Moment bounds for a dimer of face-sharing t₂g ions with five electrons

The cluster has six orbitals and five electrons, with model parameters in eV:
- ions A and B: orbitals a, e and e′ at ε = 0; U = 5, J = 0.8
Each atom has Σ εᵢnᵢ + U Σ nᵢ↑nᵢ↓, plus Kanamori's (U − 5J/2)nᵢnⱼ − 2J Sᵢ·Sⱼ + J(c†ᵢ↑c†ᵢ↓cⱼ↓cⱼ↑ + h.c.) for each pair of its orbitals. The hopping −t Σσ (c†ᵢσ cⱼσ + h.c.) has t = 0.2 for A(a)–B(a); t = −0.05 for A(e)–B(e) and A(e′)–B(e′).

E(S) is this finite model's lowest energy with total spin S, measured from 10.4 eV, the rounded minimum without hopping. Do high-degree operators on single atoms or bilinears between atoms give the better lower bound?

Bounds are rounded outwards (lower ones down, upper ones up, after a tiny safety margin that can shift even round values). Gaps and percentages come from the printed numbers.

Writing n(s) for n electrons with spin s, the interacting atoms have these lowest energies at and near their fillings:
- A and B: 1(1/2) at 0; 2(0) at 4.2; 2(1) at 2.6; 3(1/2) at 10.2; 3(3/2) at 7.8; 4(0) at 21.2; 4(1) at 19.6

Without hopping, a lowest state has 2(1) on A and 3(3/2) on B, at 2.6 + 7.8. With it, numerical eigenvectors give E(1/2) ≤ −0.08362, E(3/2) ≤ −0.14354 and E(5/2) ≤ −0.19999. For certified lower bounds we minimize ⟨H⟩ over symmetric moments that make ⟨X†Y⟩ positive semidefinite for X and Y in one list for the whole cluster, in a state annihilated by Σnᵢ − 5, by the total Sᶻ − S and S⁺, and by operators that lead to an impossible sector. The list always has 1, c, c† and the bilinears within each atom.

One route adds the bilinears between atoms, which gives the D, Q and G conditions. The other makes each interacting atom's density matrix positive, and adds the spin-½ parts of its cubic operators c†cc and quintic ones c†c†ccc, with adjoints, in which just one orbital, a hopping one, appears an odd number of times. For example, with A's orbitals numbered in order, the commutator of c₁↑ with that atom's energy is 5n₁↓c₁↑ + 2.6n₂↑c₁↑ + 3.4n₂↓c₁↑ − 0.8S⁻₂c₁↓ + 0.8c†₁↓c₂↓c₂↑ + 2.6n₃↑c₁↑ + 3.4n₃↓c₁↑ − 0.8S⁻₃c₁↓ + 0.8c†₁↓c₃↓c₃↑. Spin dressing adds Sᶻc↑ + S⁻c↓, with an ion's spin and another atom's hopping electron.

constraints | moments for each S | seconds | E(1/2) ≥ | E(3/2) ≥ | E(5/2) ≥ | gap/|E(3/2)|
atomic density matrices | 106, 106, 106 | 0.2 | −0.551 | −0.364 | −0.20001 | 154%
those + cubic | 216, 216, 216 | 0.5 | −0.244 | −0.2416 | −0.20001 | 68%
those + cubic + quintic | 1254, 1254, 1254 | 16 | −0.226 | −0.2228 | −0.20001 | 55%
DQG | 96, 96, 96 | 0.3 | −0.680 | −0.671 | −0.20001 | 367%
DQG + atomic density matrices | 134, 134, 134 | 0.3 | −0.0964 | −0.14421 | −0.20001 | 0.47%
both routes | 1260, 1260, 1260 | 18 | −0.0892 | −0.14359 | −0.20001 | 0.035%
both + spin dressing | 1368, 1368, 1368 | 36 | −0.0848 | −0.14359 | −0.20001 | 0.035%

For the quartet, which hopping takes down to −0.144 eV, DQG leaves 6.7 times the gap that the atomic route does. The trial states put the quartet 56.45 meV above the sextet, and the table proves at least 56.4 meV. These are some uncertified optimal moments for S = 3/2, each rounded on its own, where a hop is Σσ (c†c + h.c.).

mean of | first row | with cubic | DQG | last row | trial state, symmetrized
electrons in A(a) | 0.727 | 0.577 | 0.722 | 0.500 | 0.500
electrons in A(e) | 0.887 | 0.962 | 0.889 | 1.000 | 1.000
spin squared on A | 2.872 | 2.873 | 2.809 | 2.869 | 2.869
hop A(a)–B(a) | 1.454 | 1.135 | 0.161 | 0.746 | 0.746
hop A(e)–B(e) | −0.773 | −0.173 | −0.078 | −0.039 | −0.038
spin product of A and B | −0.997 | −0.998 | −0.935 | −0.994 | −0.995

Scaling every hopping changes the comparison as follows, leaving out S = 5/2 (within 1 meV throughout).

S | factor | E(S) ≤ | with cubic | gap | DQG | gap
1/2 | 0.25 | −0.0177 | −0.0602 | 240% | −0.652 | 3584%
1/2 | 0.5 | −0.0376 | −0.1209 | 222% | −0.658 | 1650%
1/2 | 2 | −0.1977 | −0.496 | 151% | −0.765 | 287%
1/2 | 4 | −0.4982 | −1.025 | 106% | −1.082 | 117%
3/2 | 0.25 | −0.0340 | −0.0599 | 76% | −0.652 | 1818%
3/2 | 0.5 | −0.0693 | −0.1201 | 73% | −0.656 | 847%
3/2 | 2 | −0.3044 | −0.489 | 61% | −0.730 | 140%
3/2 | 4 | −0.6645 | −1.001 | 51% | −0.963 | 45%